A two-dimensional donor in a disc with a magnetic field and a Neumann wall: local-energy bounds

In effective atomic units, H = ½(−i∇ + A)² − 1/r acts in the 2D continuum region r < 12, with ∂ψ/∂r = 0 at r = 12. The vector potential A_φ = 0.025r describes a uniform field B = 0.05. States go as e^(imφ). Bound E, the lowest level with m = −3, from both sides. Levels are counted within that sector.

Bounds are rounded outwards (lower ones down, upper ones up). Gaps come from the printed numbers.

Here ½(m/r + A_φ)² = 4.5/r² − 0.075 + 0.0003125r².

Put r = 12x and write the radial function as r³ f(x). On 0 < x < 1,
  Hf = [−25x f″ − 175f′ − (600 + 540x − 324x³)f]/(7200x).
The boundary condition is f′(1) = −3f(1). If f > 0 inside, E lies between the extremes of the local energy e = Hf/f (Barta). For e to stay finite, f needs f′(0) = −(24/7)f(0) (the cusp).

For f = a₀ + a₁x + a₂x² that means 24a₀ + 7a₁ = 0 and 3a₀ + 4a₁ + 5a₂ = 0, so f = 7 − 24x + 15x². It has a zero between 0 and 1/2, since f(1/2) = −5/4, and gives no bound.

Degree 6 allows:
  f = 77 − 264x + 418x² − 396x³ + 240x⁴ − 88x⁵ + 15x⁶,
  f′ = −264 + 836x − 1188x² + 960x³ − 440x⁴ + 90x⁵,
  f″ = 836 − 2376x + 2880x² − 1760x³ + 450x⁴,
  7200x·Hf = −50380x + 159060x² − 203172x³ + 105304x⁴ + 31632x⁵ − 89784x⁶ + 69660x⁷ − 28512x⁸ + 4860x⁹,
  e = (−12595 + 39765x − 50793x² + 26326x³ + 7908x⁴ − 22446x⁵ + 17415x⁶ − 7128x⁷ + 1215x⁸)/(138600 − 475200x + 752400x² − 712800x³ + 432000x⁴ − 158400x⁵ + 27000x⁶).
Expand both polynomials in x^j(1 − x)^(8 − j):
j | numerator | denominator | ratio
0 | −12595 | 138600 | −0.09087
1 | −60995 | 633600 | −0.09627
2 | −125098 | 1306800 | −0.09573
3 | −148687 | 1584000 | −0.09387
4 | −112232 | 1224000 | −0.09169
5 | −56959 | 619200 | −0.09199
6 | −18705 | 203400 | −0.09196
7 | −3537 | 39600 | −0.08932
8 | −333 | 3600 | −0.09250
The denominators are positive, so f has no other zero and e is a weighted mean of the ratios. Rows 1 and 7, rounded outwards, prove −0.09627 ≤ E ≤ −0.08931. Subdivision sharpens that to −0.09457 ≤ E ≤ −0.09087, with e least near x = 0.31.

Degree 8 does better:
  f = 518 − 1776x + 2822x² − 2814x³ + 2111x⁴ − 1342x⁵ + 696x⁶ − 241x⁷ + 39x⁸,
  f′ = −1776 + 5644x − 8442x² + 8444x³ − 6710x⁴ + 4176x⁵ − 1687x⁶ + 312x⁷,
  f″ = 5644 − 16884x + 25332x² − 26840x³ + 20880x⁴ − 10122x⁵ + 2184x⁶,
  7200x·Hf = −342920x + 1165290x² − 1778648x³ + 1522786x⁴ − 673212x⁵ − 56381x⁶ + 343524x⁷ − 328068x⁸ + 204444x⁹ − 78084x¹⁰ + 12636x¹¹,
  e = (−342920 + 1165290x − 1778648x² + 1522786x³ − 673212x⁴ − 56381x⁵ + 343524x⁶ − 328068x⁷ + 204444x⁸ − 78084x⁹ + 12636x¹⁰)/(3729600 − 12787200x + 20318400x² − 20260800x³ + 15199200x⁴ − 9662400x⁵ + 5011200x⁶ − 1735200x⁷ + 280800x⁸).
Expand both polynomials in x^j(1 − x)^(10 − j):
j | numerator | denominator | ratio
0 | −342920 | 3729600 | −0.091946
1 | −2263910 | 24508800 | −0.092371
2 | −6722438 | 73065600 | −0.092006
3 | −11906358 | 129499200 | −0.091942
4 | −13944694 | 151380000 | −0.092117
5 | −11310735 | 122558400 | −0.092289
6 | −6431071 | 69876000 | −0.092035
7 | −2554840 | 27799200 | −0.091903
8 | −685204 | 7437600 | −0.092127
9 | −111753 | 1216800 | −0.091842
10 | −8633 | 93600 | −0.092233
Rows 1 and 9, rounded outwards, prove −0.092372 ≤ E ≤ −0.091841. Subdivision sharpens that to −0.092233 ≤ E ≤ −0.091945, with e least at x = 1.

The next level in the sector is Δ ≈ 0.106 higher. Polynomials fitted to flatten e about a numerical solution's energy, checked exactly, give:
degree | lower | upper | gap/Δ | seconds
4 | −0.111 | −0.071 | 0.38 | 0.007
6 | −0.0928 | −0.0913 | 0.014 | 0.01
8 | −0.092083 | −0.092043 | 3.8e-4 | 0.01
10 | −0.09206378 | −0.09206321 | 5.4e-6 | 0.02
13 | −0.0920634956 | −0.0920634941 | 1.4e-8 | 0.03

At E ≈ −0.09206 the eigenfunction's series begins 1 − 3.43x + 5.45x² − 5.47x³ + 4.27x⁴ − 3.16x⁵, and f/518 begins 1 − 3.43x + 5.45x² − 5.43x³ + 4.08x⁴ − 2.59x⁵. The printed f of degree 8 has ⟨r⟩ ≈ 9.089, against 9.089 for the eigenfunction (both uncertified). Its bounds are 0.0027 Δ apart, while its mean energy is only 2.5e-8 Δ above E (from unrounded values).

Local-energy bounds on the lowest level at five values of m:
m | lower | upper
1 | −0.19383 | −0.19382
0 | −1.99989 | −1.99988
−1 | −0.24383 | −0.24382
−2 | −0.11946 | −0.11945
−3 | −0.09207 | −0.09206
So E lies above the lowest levels of m = 1, 0, −1 and −2.